Sum-rule bounds on the polarizability of HMgF

HMgF is linear, in the order H–Mg–F along z. It has Mg–H = 1.68 Å and Mg–F = 1.76 Å. Ĥ is the Coulomb Hamiltonian of 8 electrons (14 more are frozen) in 8 orbitals: 6σ² 2π⁴ 7σ² of Hartree–Fock (RHF) in aug-cc-pVDZ, and the 4 virtual combinations spanning their coupled response to an electric field along z. Its rounded integrals define a finite-basis problem, not the continuum one. Energies are in Eh, with totals counted from E(RHF) = −299.694 Eh. The Fock levels are 6σ −0.584 (96% on F), 2π −0.554 (98% on F), 7σ −0.413 (59% on H), v₁ 0.112, v₂ 0.428 and v₃ 0.459. Percentages are uncertified weights of orbitals on atoms and, below, of vectors in excitations i → a of the RHF determinant (only the largest are listed).

ψ is the lowest of 492 ¹A₁ states (in C₂v). An excited state n, at ω above it, has strength s = |⟨n|Z|ψ⟩|², where Z sums the electrons' coordinates. Bound α_zz = 2Σs/ω in atomic units, from the sums m_k = Σsωᵏ, which are expectation values in ψ, and a sharp floor under ω. Bounds are rounded outwards. Widths are taken from the printed bounds; other table entries, intermediate steps and diagnostics use unrounded values.

Z takes ψ into 491 excited ¹A₁ states, as 55% 7σ → v₁, 25% 2π → v₂ and 15% 6σ → v₃. The lowest (98% 7σ → v₁) has ω ≥ Δ = 0.308. Both ψ and Δ come from an untimed diagonalization, and are then verified. The sums are m₀ = 4.75081, m₁ = 2.23109, m₂ = 1.25989 and m₃ = 0.845584. Putting every ω at Δ gives Unsöld's α_zz ≤ 2m₀/Δ = 9.5016/0.308 ≈ 30.9. The mean is a₁ = m₁/m₀ = 0.46962, so by convexity α_zz ≥ 9.5016/0.46962 ≈ 20.2. With the variance b₁² = m₂/m₀ − a₁² ≈ 0.04465, the worst case is a 2×2 matrix with elements a₁, b₁ and a* that has one level at Δ. That needs a* = 0.308 + 0.04465/(0.46962 − 0.308) ≈ 0.5843, so α_zz ≤ 9.5016/(0.46962 − 0.04465/0.5843) ≈ 24.2. From m₃ the true element is a₂ ≈ 0.7274, and 9.5016/(0.46962 − 0.04465/0.7274) ≈ 23.27 is a lower bound again. In general the sums through m_2k fix k Lanczos steps, and α_zz = 2m₀/(a₁ − b₁²/(a₂ − b₂²/…)). As the derivatives of 1/ω alternate in sign, this is too low when cut off after a_k (Gauss), and too high when closed by the a* that puts a pole at Δ (Radau):
k | a_k | b_k | a* | α_zz ≥ | ≤ | width/middle
1 | 0.4696 | 0.2113 | 0.5843 | 20.2 | 24.2 | 18%
2 | 0.7274 | 0.4545 | 1.752 | 23.27 | 23.98 | 3.0%
3 | 2.204 | 0.7917 | 1.694 | 23.80 | 23.94 | 0.59%
4 | 2.493 | 0.8929 | 1.305 | 23.886 | 23.919 | 0.14%
5 | 3.634 | 2.351 | 2.681 | 23.895 | 23.912 | 0.071%
6 | 3.678 | 1.700 | 3.207 | 23.9034 | 23.9100 | 0.028%

The 6 steps take 4 ms. At k = 2, Gauss puts the rounded strengths 3.612 at 0.351 and 1.139 at 0.846, and Radau 2.892 at 0.308, 1.846 at 0.712 and 0.013 at 1.928. The uncertified spectrum's main lines are 2.80 at 0.308 (98% 7σ → v₁), 0.585 at 0.690 (69% 2π → v₂) and 0.738 at 0.756 (64% 6σ → v₃). Radau's pole at Δ gives 78% of its bound, and the real level 76% of α_zz. The upper side has 9.1% of the unrounded slack. The oscillator strengths sum to 2m₁ = 4.46, against 8 active electrons.

For comparison, coupled Hartree–Fock with all electrons and all of aug-cc-pVDZ gives α_zz = 23.6 (uncertified). At a frequency ν < 0.308, 2/ω becomes 1/(ω − ν) + 1/(ω + ν). At k = 6, the ν² coefficient of α_zz lies in [204.42, 205.23], and α_zz(ν) in:
ν | k = 1 | k = 2 | k = 6
0.092 | [21.0, 26.2] | [24.8, 25.9] | [25.792, 25.809]
0.18 | [23.7, 34.6] | [30.7, 34.1] | [33.72, 33.83]
0.28 | [31.3, 117.7] | [59.6, 114.4] | [105.5, 111.9]